Seven particles with a nuclear force without exchange: the lowest level of each permutation symmetry

Seven particles of equal mass move in the three-dimensional continuum at zero total momentum, with H = Σpᵢ²/2m + Σv(rᵢⱼ) over 21 pairs and v(r) = −32 exp(−(r/2)²). Units are MeV and fm, with ħ²/m = 41.47. Functions of their positions are sorted by Young diagrams, from the symmetric [7] to the antisymmetric [1,1,1,1,1,1,1]. Bound the bottom E of the spectrum for each diagram with at most four columns (as spin and isospin require of nucleons). Which orderings follow?

Bounds are rounded outwards (lower ones down, upper ones up). Gaps come from the printed numbers.

Pairs. At zero total momentum H is the sum over pairs of ap² + v with a = 82.94/7 (Hall–Post), so an even pair is above that operator's lowest even level, and an odd pair above its lowest odd one (0 if there is none). These are at least −8.785 and 0. On average, even pairs outnumber odd ones by the diagram's content, Σ(column − row).
Stars. H is also half the sum, over each choice of a central particle, of the others moving independently around it in ap² + v with a = 41.47/6 (Lévy-Leblond). They must fill its levels as if each column of the diagram were one kind of fermion. Let Fₙ be the sum of the lowest n states; labels such as 1p count the levels within a partial wave. A column of length n then contributes [(7 − n)Fₙ + nFₙ₋₁]/2. The lowest states are at or above −13.118 (1s), −3.396 (1p ×3), −0.026 (2s) and 0 (the continuum).
diagram | content | even, odd pairs | pairs: E ≥
[4,3] | 6 | 13.5, 7.5 | −118.6
[4,2,1] | 3 | 12, 9 | −105.5
[4,1,1,1] | 0 | 10.5, 10.5 | −92.3
[3,3,1] | 1 | 11, 10 | −96.7
[3,2,2] | −1 | 10, 11 | −87.9
[3,2,1,1] | −3 | 9, 12 | −79.1
[3,1,1,1,1] | −7 | 7, 14 | −61.5
[2,2,2,1] | −6 | 7.5, 13.5 | −65.9
[2,2,1,1,1] | −9 | 6, 15 | −52.8
[2,1,1,1,1,1] | −14 | 3.5, 17.5 | −30.8
[1,1,1,1,1,1,1] | −21 | 0, 21 | 0
Stars beat pairs for none of these; for [1,1,1,1,1,1,1] they give 3.5 F₆ ≥ −81.7.

Upper bounds come from one determinant for each column, a product that has exactly that symmetry because the columns fill nested sets of oscillator orbitals, the lowest being exp(−r²/2s), filled in the order x, y, z, xx, xy, xz, yy, …. With Q quanta, their internal kinetic energy is 41.47(Q + 9)/2s, and their potential energy is a sum of Talmi integrals Iₖ, the means of v in the densities r²ᵏ exp(−r²/2s). The gap to the best lower bound is relative to the size of the lower bound. Where no s binds, separated particles give 0.
diagram | Q | ⟨V⟩ | s | E ≤ | gap
[4,3] | 3 | (51/4)I₀ + 6I₁ + (9/4)I₂ | 1.36 | −68.6 | 42%
[4,2,1] | 3 | (23/2)I₀ + (17/2)I₁ + I₂ | 1.34 | −65.6 | 38%
[4,1,1,1] | 3 | (21/2)I₀ + (21/2)I₁ | 1.33 | −63.2 | 32%
[3,3,1] | 4 | (39/4)I₀ + (17/2)I₁ + (11/4)I₂ | 1.53 | −34.6 | 64%
[3,2,2] | 4 | 9I₀ + 10I₁ + 2I₂ | 1.52 | −32.7 | 63%
[3,2,1,1] | 4 | (33/4)I₀ + (23/2)I₁ + (5/4)I₂ | 1.51 | −30.8 | 61%
[3,1,1,1,1] | 5 | (27/4)I₀ + (109/8)I₁ − 2I₂ + (21/8)I₃ | 1.8 | −6.7 | 89%
[2,2,2,1] | 5 | 6I₀ + (25/2)I₁ + (5/2)I₂ | 1.8 | −0.8 | 99%
[2,2,1,1,1] | 6 | (81/16)I₀ + (231/16)I₁ − (33/16)I₂ + (57/16)I₃ | – | 0 | –
[2,1,1,1,1,1] | 7 | (25/8)I₀ + (67/4)I₁ − (35/8)I₂ + (11/2)I₃ | – | 0 | –
[1,1,1,1,1,1,1] | 9 | (157/8)I₁ − (31/4)I₂ + (73/8)I₃ | – | 0 | –

What follows. The bounds order 20 of the 55 pairs of diagrams, through chains of these steps: [4,3] is below [3,1,1,1,1], [2,2,2,1], [2,2,1,1,1] and [2,1,1,1,1,1]; [4,2,1] and [4,1,1,1] are below [3,1,1,1,1], [2,2,1,1,1] and [2,1,1,1,1,1]; [3,3,1] and [3,2,2] are below [2,1,1,1,1,1] and [1,1,1,1,1,1,1]; [3,2,1,1], [3,1,1,1,1] and [2,2,2,1] are below [1,1,1,1,1,1,1].